Bosons with density-assisted hopping on the fishbone chain at filling 1

Each site of the infinite fishbone chain (a backbone of A sites, each with two B sites hanging from it) holds any number of bosons, n = b†b. An A site (1/3 of all) has 2 backbone bonds and 2 side bonds, and a B site has 1 side bond.
H = −Σ_backbone K_ij − Σ_side K_ij + Σ u_i, with K_ij = b_i†b_j + (1/3)b_i†(n_i + n_j)b_j + h.c. and u = 8n(n − 1).
Bound e, the lowest energy per site at mean density ⟨n⟩ = 1.

Bounds and percentage ranges are rounded outwards (lower ends down, upper ends up), and the tail's coefficients down. Gaps and other percentages come from the printed numbers.

Anderson's bound writes H as a sum of overlapping cluster Hamiltonians h, each at least its lowest level. A chemical potential handles the density: replacing u by v = u − 5n shifts e by −5. Each h conserves N = Σ n, so small N can be diagonalized (levels at or near the minimum are rounded down, to certified floors). For the tail of large N, h is bounded by a sum of one-site floors, since K_ij ≤ κ_i + κ_j with κ = (2/3)n + (2/3)n².
A backbone bond has h = −K₁₂ + ¼(v₁ + v₂). On |1, 1⟩, |2, 0⟩ (symmetrized) it is [−5/2, −8/3; −8/3, 3/2]. For N = 0…4 the lowest levels are 0, −2.25, −3.8334, −3.776, −2.489. For whole n the floor is (4/3)n² − (47/12)n ≥ 3n − 8.75 on each end, so h ≥ 3N − 17.5, which is at least −2.5 from N = 5 on.
A side bond, from A to B, has h = −K₁₂ + ¼v₁ + v₂. On |0, 2⟩, |1, 1⟩, |2, 0⟩ it is [6, −(4/3)√2, 0; −(4/3)√2, −25/4, −(4/3)√2; 0, −(4/3)√2, 3/2]. For N = 0…3 the lowest levels are 0, −5.25, −6.9457, −5.253. For whole n the floor is (4/3)n² − (47/12)n ≥ 3n − 8.75 on A and (22/3)n² − (41/3)n ≥ 3n − 28/3 on B, so h ≥ 3N − 217/12, which is at least −6.0834 from N = 4 on.
So e ≥ 5 + 1/3 × (−3.8334) + 2/3 × (−6.9457) ≥ −0.909.

For the star of bonds around an A site, let h be 0.84u − 4.62n at the centre, plus the mean of 0.16u − 0.9n − K over its 2 backbone neighbours, plus the mean of 2u − 11.04n − 2K over its 2 side neighbours. For N = 0…8 the lowest levels are 0, −6.583, −12.373, −16.743, −17.577, −18.1919, −18.189, −17.795, −16.941, and none is below −15.642 from there to N = 15. For whole n the floor is 4.72n² − 13.34n ≥ 2.1n − 12 on the centre, (23/75)n² − (427/300)n ≥ 2.1n − 10.1 on each of 2 tips and (22/3)n² − (1064/75)n ≥ 2.1n − 8.9534 on each of 2 tips, so h ≥ 2.1N − 50.1068, which is at least −16.5068 from N = 16 on. The stars add up to H with u replaced by u − 5.52n, so e ≥ 5.52 + 1/3 × (−18.1919) ≥ −0.544.

Trial states bound e from above. The best Gutzwiller product of one-site states that was found has probabilities P(0), P(1), … ≈ 0.097, 0.790, 0.110, 0.003, <0.001, … with |⟨b⟩| = 0.73 on A, and 0.028, 0.953, 0.019, <0.001, … with |⟨b⟩| = 0.35 on B. From its unrounded amplitudes, on-site energy 0.841 and hopping −0.992 give e ≤ −0.151. Products of clusters of 2 and 1 sites, holding 1/2 of the side bonds, give −0.228. A pair gas starts from n = 1 everywhere, with energy 0. Exciting a bond to (|2, 0⟩ + |0, 2⟩)/√2 costs Δ = 16, with matrix element τ = 8/3 on backbone and side bonds. Let ψ be the square root of a distribution that excites disjoint bonds with weight y² each, y = 0.14 and 0.15. As ψ ≥ 0 and no off-diagonal element of H is positive, other hops can be dropped, and a bond that is excited with probability w adds at most w(Δ − 2τ/y). The monomer–dimer recursion gives w ≥ 0.01703 and 0.02079. With 1/3 and 2/3 bonds per site that adds at most −0.396, so e ≤ −0.396. Matrix-product states of bond dimension 2, 4, 8 and 12 give −0.319, −0.471, −0.472 and −0.473.

In the table, a cluster's bonds first have equal weights within a class, each with its share of its ends. Then each u, n and bond gets its own weight. The chemical potential is optimized for every entry. Sectors up to the listed N are certified one by one, on symmetric states, which hold the lowest level by Perron–Frobenius. Gaps from the reweighted bounds to −0.473 are relative to T = 1.02, the size of the hopping energy in the matrix-product state.
clusters | sites | N ≤ | states in the largest sector | e ≥ (equal) | e ≥ (reweighted) | gap | seconds
bonds | 2, 2 | 24 | 25 | −0.906 | −0.817 | 34% | 0.2
stars | 5 | 16 | 1485 | −0.556 | −0.544 | 7.0% | 1
sections 2 sites long | 6 | 15 | 2508 | −0.609 | −0.609 | 13% | 0.6

Once averaged over the lattice's symmetries, a state has the same ⟨n⟩, ⟨u⟩ and ⟨K⟩ throughout each class, and reweighting exploits that. The optimum of the equally weighted stars has these uncertified averages:
part | averages | its best share of the class's u or K
α: 1 A site of degree 4 | ⟨n⟩ = 1.03, ⟨u⟩ = 1.53 | 0.84
β: 2 A sites of degree 1 | ⟨n⟩ = 1.00, ⟨u⟩ = 0.76 | 0.16
γ: 2 B sites of degree 1 | ⟨n⟩ = 0.99, ⟨u⟩ = 0.30 | 1.00
2 backbone bonds α–β | ⟨K⟩ = 1.38 | 1.00
2 side bonds α–γ | ⟨K⟩ = 1.11 | 1.00
After reweighting, ⟨u⟩ = 1.41 on A sites, ⟨u⟩ = 0.29 on B sites, ⟨K⟩ = 1.49 on backbone bonds and ⟨K⟩ = 1.07 on side bonds. Leaving the weights of n or of u unoptimized gives −0.546 or −0.552. With all weights free, also making equivalent sites agree on every P(n) up to n = 4 adds nothing visible. At the reweighted optimum (−0.544) the 5-site cluster has N = 5 and 6 with weights 0.96 and 0.04. Thus −0.544 ≤ e ≤ −0.473, and the Gutzwiller bound is too high by 31% to 39% of T.

With the hopping scaled by s, using reweighted stars:
s | e ≥ | Gutzwiller e ≤ | its largest |⟨b⟩|
1/4 | −0.030 | 0.000 | 0
1/2 | −0.122 | 0.000 | 0
3/4 | −0.290 | −0.001 | 0.28
5/4 | −0.899 | −0.478 | 0.87
As e is concave in s, the true hopping energy at s = 1 is at least (−0.899 + 0.473)/0.25 = −1.704 and at most (−0.473 + 0.29)/0.25 = −0.732.